An infinite flat honeycomb sheet of PbSi, with a cell of 8.2 bohr and model ions

The sheet has two axes of 8.2 bohr at 120°, and each cell holds Pb at (1/3, 2/3, 0) and Si at (2/3, 1/3, 0), given as two fractions of those axes and a height z in bohr. The atoms are clamped model ions, with Z = 4, r_c = 1.15 for Pb, and Z = 4, r_c = 1 for Si. They repel as point charges, and attract an electron by −Z[erf(2r/r_c + 2) + erf(2r/r_c − 2)]/2r. Electrons, N = 8 per cell, move in all of three-dimensional space with kinetic energy p²/2 and repulsion 1/r (atomic units). Bound the ground-state energy per cell, e, in the limit of large periodic supercells.

Bounds are rounded outwards (lower ones down, upper ones up). Gaps and percentages come from the printed numbers.

From below. Replace the repulsion by erf(r/s)/r with s = 2, which is smaller and has a positive Fourier transform. Its energy then lies above its tangent at any reference charge (Onsager). Neutralize each ion by Gaussian clouds ∝ exp(−r²/w²), with the charges Pb 2.2 (w = 2.3) + 1.8 (w = 2.5); Si 4 (w = 2). The electrons become independent, and a cloud of charge q adds q erf(r/√(w² + s²))/r to its ion's potential, which makes it short-ranged:

r | 0.6 | 1 | 2 | 4 | 6
Pb | 0.84 | −0.024 | −0.69 | −0.070 | −0.0044
Si | 0.71 | −0.47 | −0.63 | −0.046 | −0.0018

The constants per cell are −N/(s√π) = −2.257 for the electrons' self-energy, −4.905 for the clouds', and 0.743 from the leftover repulsions Σqq′ erfc(d/√(w² + w′² + s²))/d between sites at distance d. They come from these pairs, at unrounded d:

pair | d | number per cell | energy
Pb–Si | 4.734 | 3 | 0.717
Pb–Pb | 8.200 | 3 | 0.019
Si–Si | 8.200 | 3 | 0.005
Pb–Si | 9.469 | 3 | 0.002
others | – | – | 2×10⁻⁵

Neumann walls can only lower the levels, so cut space at a centred slab of thickness 12. Outside it the potential exceeds −0.0063, so nothing there lies below the Fermi level, −0.100. Each screened ion's potential is negative from the walls on, so adding its mirror images lowers the potential inside and makes it periodic. Those bands are certified with 1381 cosine and plane waves, where a Schur complement for the others costs 0.0011, and on 100 k-points, where concavity in k costs 0.010. With both allowances they sum to at least −2.305, and the occupied ones, with all but the farthest waves' part of that complement, are:

band | parity | near k = 0 | sampled range | electrons | energy
1 | even in z | −0.503 | −0.503 to −0.440 | 2 | −0.934
2 | even in z | −0.183 | −0.371 to −0.183 | 2 | −0.648
3 | even in z | −0.183 | −0.260 to −0.183 | 2 | −0.447
4 | odd in z | −0.174 | −0.174 to −0.095 | 1.86 | −0.250
5 | even in z | −0.142 | −0.142 to 0.033 | 0.14 | −0.016
The energies total −2.295. Concavity, the farthest waves and rounding take off another 0.010.

From above. Take Bloch orbitals that vanish on the walls (1272 waves, periodic parts frozen around each of 25 k-points). Confining the electric field to the slab can only raise its energy (Thomson), which bounds the electrostatics by an Ewald sum over mirror images, whose cores only repel. The freezing damps exchange at separation r by no more than a factor 1 − (r/19)², and what lies beyond is negative and dropped.

trial state | kinetic | ions and Hartree ≤ | exchange ≤ | e ≤ | time
unpolarized | 2.405 | −7.492 | −1.810 | −6.89 | 10 s

The lower bound depends on the clouds as follows, each with its own s. The sums list the three constants in the order above, and gaps are relative to the trial state's exchange energy.

clouds | s | constants + bands | e ≥ | gap to −6.89, over 1.810 | time
points (w = 0) | 2.8 | −1.612 − 6.448 + 0.171 − 1.747 | −9.64 | 152% | 4 s
Pb 4 (w = 2.4); Si 4 (w = 2) | 2 | −2.257 − 4.897 + 0.746 − 2.317 | −8.73 | 102% | 4 s
Pb 2.2 (w = 2.3) + 1.8 (w = 2.5); Si 4 (w = 2) | 2 | −2.257 − 4.905 + 0.743 − 2.305 | −8.73 | 102% | 4 s

At fixed clouds, s trades two losses, measured here in the best trial state: the dropped repulsion erfc(r/s)/r, mirror images included, and the energy of the density's fluctuations about its mean.

s | dropped repulsion | fluctuations | constants + bands | e ≥
0.9 | 0.162 | 3.34 | −5.015 − 5.623 + 0.403 − 0.509 | −10.75
1.4 | 0.401 | 1.70 | −3.224 − 5.328 + 0.520 − 1.070 | −9.11
2 | 0.830 | 0.924 | −2.257 − 4.905 + 0.743 − 2.305 | −8.73
2.5 | 1.29 | 0.614 | −1.805 − 4.539 + 1.003 − 3.589 | −8.93
3 | 1.84 | 0.434 | −1.505 − 4.187 + 1.334 − 5.022 | −9.38

The walls can also be moved in. The spreads are the electrons' uncertified rms z.

slab | potential outside ≥ | e ≥ (Neumann) | spread | e ≤ (Dirichlet) | spread
7 | −0.23 | −9.02 | some at the floor | −6.55 | 1.29
10 | −0.029 | −8.75 | 1.59 | −6.86 | 1.53
12 | −0.0063 | −8.73 | 1.57 | −6.89 | 1.59

So −8.73 ≤ e ≤ −6.89, a gap of 0.230 per electron. Per cell it is 102% of the trial exchange energy and 27% of the upper bound's size. Narrowing the slab to 7 costs 0.29 below and 0.34 above, and there the proved floor outside, which is not sharp, limits the Fermi level. At s = 2 the two losses make up 45.1% and 50.2% of the gap, and the band sum's allowances 0.6%, which leaves 4.1% for the rest.